Delsarte–Yudin bounds for 65 axes on ℝP² with the Coulomb repulsion 1/r

N = 65 undirected axes in ℝ³ act as classical particles. Two at an angle θ have the distance r = sin θ. The energy E sums 1/r over all 2080 pairs, and E₀ is its minimum.

Bounds are rounded outwards (lower ones down, upper ones up). Gaps come from the printed bounds, and shares of the gap are rounded so that they add up.

With t = cos²θ, a pair has f(t) = 1/(1 − t)^(1/2). The zonal polynomials of ℝP² are P₁ = (3t − 1)/2, P₂ = (35t² − 30t + 3)/8, P₃ = (231t³ − 315t² + 105t − 5)/16, P₄ = (6435t⁴ − 12012t³ + 6930t² − 1260t + 35)/128, P₅ = (46189t⁵ − 109395t⁴ + 90090t³ − 30030t² + 3465t − 63)/256, P₆ = (676039t⁶ − 1939938t⁵ + 2078505t⁴ − 1021020t³ + 225225t² − 18018t + 231)/1024, … By the addition theorem, each structure factor S_k = 1 + (2/65) Σ_pairs P_k(t) is a sum of squares. For h = Σ c_k P_k,
E = 2112.5 c₀ − 32.5 h(1) + Σ_pairs (f − h) + 32.5 Σ_(k≥1) c_k S_k,
so E₀ ≥ 2112.5 c₀ − 32.5 h(1) if h ≤ f and c₁, c₂, … ≥ 0.

Where should h touch f? The uniform moments are ⟨t^j⟩ = 1/3, 1/5, 1/7, 1/9, 1/11, 1/13, 1/15, 1/17, 1/19, … If S₁ to S_m vanished, a particle's 64 partners would have Σ t^j = 65⟨t^j⟩ − 1 = 62/3, 12, 58/7, 56/9, 54/11, 4, 10/3, 48/17, 46/19, … up to j = m. Rule m, the Gauss or Radau quadrature for these sums, puts w partners at each root t of a polynomial. As f's derivatives are nonnegative, its Hermite interpolant there is an h ≤ f. Each has c_k ≥ 0, and proves E₀ ≥ 32.5 Σ w f. The last column is the rule's own 1 + Σ w P_(m+1)(t), which no real configuration can make negative. All entries are calculated from the unrounded t and w.
m | polynomial | t (w) | f(t) | lower bound | S_(m+1)
1 | 96t − 31 | 0.323 (64) | 1.215 | 2527 | −23
2 | t(31t − 18) | 0 (28.41), 18/31 (35.59) | 1.000, 1.544 | 2709 | −19
3 | 413t² − 342t + 33 | 0.112 (41.64), 0.717 (22.36) | 1.061, 1.878 | 2800 | −16
4 | t(693t² − 742t + 153) | 0 (18.13), 0.279 (30.52), 0.792 (15.35) | 1.000, 1.178, 2.192 | 2850.9 | −14
5 | 1155t³ − 1512t² + 483t − 22 | 0.054 (29.74), 0.418 (22.98), 0.836 (11.28) | 1.028, 1.311, 2.471 | 2879.3 | −12
6 | t(9438t³ − 14553t² + 6300t − 665) | 0 (13.23), 0.156 (24.18), 0.522 (17.8), 0.863 (8.79) | 1.000, 1.089, 1.447, 2.704 | 2895.1 | −9.7
7 | 47619t⁴ − 84084t³ + 45738t² − 7812t + 203 | 0.031 (22.79), 0.258 (19.76), 0.596 (14.19), 0.879 (7.25) | 1.016, 1.161, 1.574, 2.880 | 2903.44 | −7.5
8 | t(70499t⁴ − 138996t³ + 90090t² − 21252t + 1323) | 0 (10.22), 0.095 (19.37), 0.343 (16.31), 0.645 (11.71), 0.888 (6.38) | 1.000, 1.051, 1.234, 1.678, 2.990 | 2907.11 | −4.5
9 | 92378t⁵ − 196911t⁴ + 144144t³ − 42042t² + 4158t − 63 | 0.018 (17.5), 0.157 (16.27), 0.397 (13.84), 0.668 (10.35), 0.891 (6.04) | 1.009, 1.089, 1.287, 1.735, 3.034 | 2908.19 | 0.62
At m = 10, the rule has a root outside (0, 1). Rule 9 has S₁₁ = 13, S₁₂ = −5.0, S₁₃ = −0.26, S₁₄ = 0.18, S₁₅ = 0.44.

For an explicit h of degree 5, round the nodes to 0.05, 0.05, 0.4, 0.4, 0.85, 0.85 (doubled where h is tangent). Calculated unrounded and shown to 4 decimals, f's divided differences are
order 0: 1.026, 1.026, 1.291, 1.291, 2.582, 2.582
order 1: 0.54, 0.7572, 1.0758, 2.8689, 8.6066
order 2: 0.6206, 0.9104, 3.9846, 12.7506
order 3: 0.8281, 3.8427, 19.48
order 4: 3.7683, 19.5467
order 5: 19.723
h = 1.026 + 0.54(t − 0.05) + 0.6206(t − 0.05)² + 0.8281(t − 0.05)²(t − 0.4) + 3.7683(t − 0.05)²(t − 0.4)² + 19.723(t − 0.05)²(t − 0.4)²(t − 0.85)
= 0.9945 + 0.7549t − 3.3001t² + 17.3076t³ − 30.747t⁴ + 19.723t⁵
= 1.4353 + 1.3324 P₁ + 0.9399 P₂ + 0.5985 P₃ + 0.3176 P₄ + 0.1093 P₅.
Here f − h = (t − 0.05)²(t − 0.4)²(t − 0.85)² f⁽⁶⁾(ξ)/720 ≥ 0, h(1) = 4.733 and E₀ ≥ 2878.

Rule 9 violates S₁₂ ≥ 0. Linear programs go further, with h ≤ f proved in interval arithmetic.
degree | k > 9 held at S_k ≈ 0 | nearest shells t (w) with w ≥ 0.01, uncertified | lower bound | next S_k ≤ −0.002 (k ≤ 28) | seconds
12 | 12 | 0.404 (13.36), 0.67 (10.2), 0.892 (6.01) | 2908.25 | S₁₃ = −5.6 | 0.04
13 | 12, 13 | 0.423 (11.71), 0.674 (9.9), 0.892 (5.97) | 2908.33 | S₁₄ = −5.5 | 0.05
14 | 12, 13, 14 | 0.474 (7.02), 0.68 (9.3), 0.892 (5.93) | 2908.432 | S₁₅ = −5.1 | 0.06
15 | 12, 13, 14, 15 | 0.547 (4.61), 0.689 (8.15), 0.893 (5.87) | 2908.519 | S₁₆ = −4.2 | 0.06
28 | 12, 13, 14, 15, 16, 17, 20, 21, 24, 25, 26 | 0.622 (6.11), 0.713 (4.95), 0.893 (5.8) | 2908.612 | – | 0.1

The best of 1000 numerical descents has, numerically, the point group D4h and 13 kinds of site, with t from 0 to 0.909. Its verified energy gives 2908.612 ≤ E₀ ≤ 2909.416. Random positions average 3267.3, so the correlation energy (the amount that the upper bound saves) is 357.9. Relative to the correlation energy, the gap is 107% at degree 1, 56% at 2, 31% at 3, 16% at 4, 8.4% at 5, 4.0% at 6, 1.7% at 7, 0.64% at 8, 0.34% at 9, 0.33% at 12, 0.30% at 13, 0.27% at 14, 0.25% at 15 and 0.22% at 28.

Of the remaining gap of 0.804, Σ (f − h) supplies 53.1% (all shares are uncertified, and from unrounded values). Here the trial's pairs are assigned to the relaxed optimum's nearest shell in t, for the first 7 of 11:
r | partners, relaxed | partners, trial | share of gap
0.327 | 5.80 | 6.4 | 52.1%
0.536 | 4.95 | 3.69 | 0.3%
0.615 | 6.11 | 7.26 | 0.5%
0.761 | 8.90 | 6.58 | 0.2%
0.833 | 6.23 | 8 | under 0.1%
0.889 | 1.52 | 3.2 | under 0.1%
0.920 | 9.93 | 6.4 | under 0.1%
The S_k supply 46.9%, with 12.1% from those that the next table leaves out. Forbidding P_k at degree 28 adds the last column to the relative gap. A 0 means zero within the solvers' tolerance.
k | c_k | relaxed S_k | trial S_k | share of gap | loss
1 | 1.48 | 0 | 1.9×10⁻⁷ | under 0.1% | 206%
2 | 1.15 | 0 | 0.00040 | 1.8% | 92%
7 | 0.106 | 0 | 0.0015 | 0.6% | 3.0%
8 | 0.0426 | 0 | 0.034 | 5.9% | 1.2%
9 | 0.0108 | 0 | 0.079 | 3.4% | 0.35%
10 | 0 | 3.2 | 4.5 | 0% | 0
11 | 0 | 5.9 | 3.2 | 0% | 0
12 | 0.00320 | 0 | 0.45 | 5.9% | 0.070%
13 | 0.00536 | 0 | 0.44 | 9.4% | 0.058%
14 | 0.00526 | 0 | 0.37 | 7.8% | 0.048%

No slack term can exceed the gap, so a ground state has every r ≥ 0.17 (by interval bounds on the last f − h; the trial's least is 0.301) and S₁ ≤ 0.804/(32.5c₁) ≤ 0.017.